Quantum bond vibrations in a C₁₉H₁₃⁺ skeleton with two six-membered rings, one seven-membered ring and one eight-membered ring

In a Su–Schrieffer–Heeger model without Coulomb terms, 18 π electrons in all, each of spin ½, move on 19 carbon atoms, bonded along 1–2–3–4–5–6–7–8–1, 4–15–14–13–12–5, 6–9–10–11–12, 11–19–18–17–16–13. The one-electron matrix h has −t on each of the 22 bonds, and each t is the coordinate of its own untruncated oscillator, with the potential (t − 1)²/κ and the quantum ω. In units of an unstrained bond's hopping, κ = 0.8 and ω = 0.2. Enclose the ground energy E, counted from the free oscillators' zero-point energy.

Bounds are rounded outwards (lower ones down, upper ones up), and both terms of a bond's energy are rounded so as to lower it. The tables' gaps come from the printed numbers.

At t = 1, det(x + h) = (x − 1)(x + 1)(x − 2)(x⁸ + x⁷ − 11x⁶ − 10x⁵ + 35x⁴ + 26x³ − 34x² − 18x + 1)(x⁸ + x⁷ − 7x⁶ − 6x⁵ + 15x⁴ + 10x³ − 10x² − 4x + 1). The occupied Hückel levels are −2.513, −2.000, −1.865, −1.630, −1.478, −1.254, −1.000, −0.891, −0.185, which before rounding give −25.633. A Lewis structure that doubles 1–8, 3–4, 5–12, 6–7, 9–10, 11–19, 13–16, 14–15, 17–18, at t = 1.8, gives E ≤ −9·2.8 = −25.2.

At any geometry the electrons' energy is at least −tr|X| − μ, with X = h − μ, and tr|X| ≤ tr(A + XA⁻¹X)/2 for every matrix A > 0. That is quadratic in the t's, so H lies above a set of softened harmonic oscillators. For μ = 0 and a diagonal A, each atom adds −A/2. A bond gains −ct², with c the mean of 1/A on its two atoms, and its ground energy is −c/(1 − κc) + (ω/2)(√(1 − κc) − 1).
A = 2.3, as in McClelland's bound, gives E ≥ −19·1.15 − 22(0.6667 + 0.0193) = −36.942. Better, take A = 2.2 on the 13 atoms with two bonds and 2.6 on the six atoms with three bonds:
nine bonds of type 2–2: c = 5/11, 1 − κc = 7/11, energy −0.7143 − 0.0203
eight bonds of type 2–3: c = 60/143, 1 − κc = 95/143, energy −0.6316 − 0.0185
five bonds of type 3–3: c = 5/13, 1 − κc = 9/13, energy −0.5556 − 0.0168
So E ≥ −(13·2.2 + 6·2.6)/2 − 9·0.7346 − 8·0.6501 − 5·0.5724 = −36.7742.

From above, relaxing the bonds to t = 1 + κp, with p the bond order, moves the levels to −3.61, −2.92, −2.76, −2.45, −2.16, −1.81, −1.52, −1.40, −0.43, at an elastic cost of 6.286. From the unrounded levels, that determinant gives E ≤ −31.809, and mixing in states with one phonon and one electron–hole pair gives E ≤ −31.975 (50 ms). The unrounded levels' HOMO–LUMO gap goes from 0.134 to 0.427. The tables give upper minus lower bound relative to the upper bound's gain over Hückel, here 6.342. The choice A = |X|, with μ at the Fermi level, makes the inequality exact at one geometry. At the relaxed one its diagonal is 1.83, 1.97, 1.85, 2.22, 2.18, 2.24, 1.75, 1.98, 1.94, 1.96, 2.22, 2.25, 2.26, 1.94, 1.97, 1.90, 1.97, 1.95, 1.93. The first two rows are worked above, and the last bound is a separate certificate with a full matrix A.
A | E ≥ | gap
a number | −36.942 | 78%
by number of bonds | −36.7742 | 76%
|X| with every t ≈ 1.46 | no bound: the oscillators are unstable | undefined
|X| at the relaxed geometry | no bound: the oscillators are unstable | undefined
optimized (40 ms) | −32.753 | 12%

The optimized A leaves frequencies of 0.30 to 0.83 times ω. Against the determinant it loses 0.944, 20% of that in the potential's minimum and 80% in zero-point energy, while the phonon admixture gains 0.166. Uncertified:
bonds | Hückel p | relaxed t | mean t in the lower bound
1–2 | 0.60 | 1.32 | 1.47
1–8 | 0.60 | 1.62 | 1.47
2–3 | 0.68 | 1.69 | 1.53
3–4 | 0.48 | 1.25 | 1.39
4–5 | 0.49 | 1.46 | 1.38
4–15 | 0.61 | 1.52 | 1.45
5–6 | 0.49 | 1.31 | 1.38
5–12 | 0.55 | 1.45 | 1.45
6–7 | 0.48 | 1.52 | 1.39
6–9 | 0.61 | 1.43 | 1.45
7–8 | 0.68 | 1.41 | 1.53
9–10 | 0.67 | 1.58 | 1.56
10–11 | 0.61 | 1.45 | 1.44
11–12 | 0.51 | 1.41 | 1.39
11–19 | 0.47 | 1.38 | 1.39
12–13 | 0.51 | 1.40 | 1.39
13–14 | 0.61 | 1.52 | 1.44
13–16 | 0.47 | 1.34 | 1.39
14–15 | 0.67 | 1.51 | 1.56
16–17 | 0.76 | 1.64 | 1.58
17–18 | 0.52 | 1.38 | 1.42
18–19 | 0.76 | 1.62 | 1.58

one change | range of relaxed t | E ≥, relaxed A | E ≥, optimized A | E ≤ | gap
ω = 0.03 | as above | unstable | −32.055 | −31.838 | 3.5%
ω = 0.3 | as above | unstable | −33.116 | −32.043 | 17%
ω = 0.5 | as above | unstable | −33.784 | −32.161 | 25%
ω = 1 | as above | unstable | −35.270 | −32.393 | 43%
κ = 0.1 | 1.05 to 1.08 | −26.633 | −26.587 | −26.430 | 20%
κ = 0.2 | 1.09 to 1.16 | −27.629 | −27.498 | −27.225 | 17%
κ = 0.3 | 1.13 to 1.24 | unstable | −28.391 | −28.018 | 16%
κ = 1.2 | 1.31 to 2.09 | unstable | −36.200 | −35.187 | 11%
κ = 1.5 | 1.37 to 2.39 | unstable | −38.788 | −37.626 | 9.7%